A parabolic quantum dot with Dresselhaus coupling in a magnetic field

An electron in the continuum plane has H = ½π² + ½r² + (1/3)(σ_xπ_x − σ_yπ_y) − 0.1σ_z, with π = p + 0.75(−y, x) for a field B = 1.5, Pauli matrices σ and ħ = m = e = 1. Enclose E, the lowest level with J = L_z − σ_z/2 = 3/2.

Bounds, including intermediate ones, are rounded outwards (lower ones down, upper ones up). Relative gaps and percentages come from the printed numbers.

The Fock–Darwin frequencies are Ω = √(1 + 0.5625) = 1.25 and Ω ± B/2 = 2 and 0.5. With n₊ and n₋ circular quanta, L_z = n₊ − n₋ and the energy is 1.25 + 2n₊ + ½n₋ − 0.1σ_z. The coupling raises n₊ while turning ↓ to ↑, with the squared element (1/3·2)²(n₊ + 1)/1.25 = (16/45)(n₊ + 1), and raises n₋ while turning ↑ to ↓, with (1/45)(n₋ + 1). The sector is a chain with energies aᵢ and bonds bᵢ from i to i + 1:
i | n₊, n₋, spin | aᵢ | bᵢ²
0 | 1, 0, ↓ | 3.35 | 32/45
1 | 2, 0, ↑ | 5.15 | 1/45
2 | 2, 1, ↓ | 5.85 | 16/15
3 | 3, 1, ↑ | 7.65 | 2/45
4 | 3, 2, ↓ | 8.35 | 64/45
5 | 4, 2, ↑ | 10.15 | 1/15
6 | 4, 3, ↓ | 10.85 | 16/9

Read as a gauge field, the coupling costs 1/9, and the diamagnetic inequality gives H ≥ 1 − 1/9 − 0.1 = 71/90. Completing a square on each mode instead leaves 1.25 + 0.1 − 8/45 for ↓ and 1.25 − 0.1 − 2/45 for ↑, so H ≥ 199/180.

Cutting the chain gives upper bounds. For lower bounds, Cauchy–Schwarz trades each bond b of the tail for shifts −w and −b²/w of its two sites. If the tail then stays above ε, there are at most as many levels below ε as negative pivots dᵢ = aᵢ − ε − bᵢ²/dᵢ₊₁.

Keep 3 sites, with w alternating between 0.24 and 0.0089 from b₂ on. Site 3 becomes 7.65 − 0.0089 − (16/15)/0.24 ≥ 3.196655, and site 4 becomes 8.35 − 0.24 − (2/45)/0.0089 ≥ 3.116242. Every two sites these rise by 1.0 and 0.0031. At ε = 3.015505:
  d₂ = 2.834495 − 0.24 ≈ 2.594495
  d₁ = 2.134495 − (1/45)/2.594495 ≈ 2.125929856
  d₀ = 0.334495 − (32/45)/2.125929856 ≈ 0.00000084
With no negative pivots, E ≥ 3.015505. The plain cut at ε = 3.015605 has
  d₂ = 2.834395
  d₁ = 2.134395 − (1/45)/2.8344 ≈ 2.1265548
  d₀ = 0.334395 − (32/45)/2.1265548 ≈ −0.00000086
With one negative pivot, E ≤ 3.015605.

Keep 5 sites, with w alternating between 0.2 and 0.0089 from b₄ on. Site 5 becomes 10.15 − 0.0089 − (64/45)/0.2 ≥ 3.0299888888, and site 6 becomes 10.85 − 0.2 − (1/15)/0.0089 ≥ 3.1593632958. Every two sites these rise by 0.72 and 0.0031. At ε = 3.0155099362:
  d₄ = 5.3344900638 − 0.2 ≈ 5.13449
  d₃ = 4.6344900638 − (2/45)/5.13449 ≈ 4.625834006
  d₂ = 2.8344900638 − (16/15)/4.625834006 ≈ 2.6039010143
  d₁ = 2.1344900638 − (1/45)/2.6039010143 ≈ 2.125955859888
  d₀ = 0.3344900638 − (32/45)/2.125955859888 ≈ 0.000000000046
With no negative pivots, E ≥ 3.0155099362. The plain cut at ε = 3.0155099435 has
  d₄ = 5.3344900565
  d₃ = 4.6344900565 − (2/45)/5.33449 ≈ 4.62615853
  d₂ = 2.8344900565 − (16/15)/4.62615853 ≈ 2.603917183
  d₁ = 2.1344900565 − (1/45)/2.603917183 ≈ 2.12595590558
  d₀ = 0.3344900565 − (32/45)/2.12595590558 ≈ −0.000000000065
With one negative pivot, E ≤ 3.0155099435.

In exact arithmetic, with gaps relative to the oscillator energy 1.25:
sites | first w | lower | upper | relative gap | seconds
1 | 0.34 | 3.00 | 3.36 | 0.29 | 0.03
2 | 0.0089 | 3.0154 | 3.0167 | 0.0010 | 0.04
3 | 0.24 | 3.015505 | 3.015605 | 8.0e-5 | 0.03
4 | 0.0089 | 3.01550993 | 3.01551013 | 1.6e-7 | 0.04
5 | 0.2 | 3.0155099362 | 3.0155099435 | 5.8e-9 | 0.04

The eigenstate's weights on sites 0 to 4 are about 0.8636, 0.1359, 4.5e-4, 2.2e-5 and 3.7e-8 (uncertified). They give ⟨σ_z⟩ ≈ −0.728. Second-order perturbation theory from site 0 gives 3.35 − (32/45)/1.8 ≈ 2.9549, which is below the best lower bound by 4.8% of 1.25.

The lowest level at six values of J:
J | without the coupling | lower | upper
3/2 | 3.35 | 3.01550 | 3.01551
1/2 | 1.35 | 1.16965 | 1.16966
−1/2 | 1.15 | 1.11273 | 1.11274
−3/2 | 1.65 | 1.57956 | 1.57957
−5/2 | 2.15 | 2.04935 | 2.04936
−7/2 | 2.65 | 2.52144 | 2.52145
Of these, J = −1/2 is the lowest. Any other J has n₊ ≥ 2 or n₋ ≥ 4, so its quanta carry at least 2. Completing squares with a share 0.3 of that energy absorbs the coupling, and leaves at least 1.25 + 0.7·2 + min(0.1 − (8/45)/0.3, −0.1 − (2/45)/0.3) ≥ 2.157, so J = −1/2 is the ground state.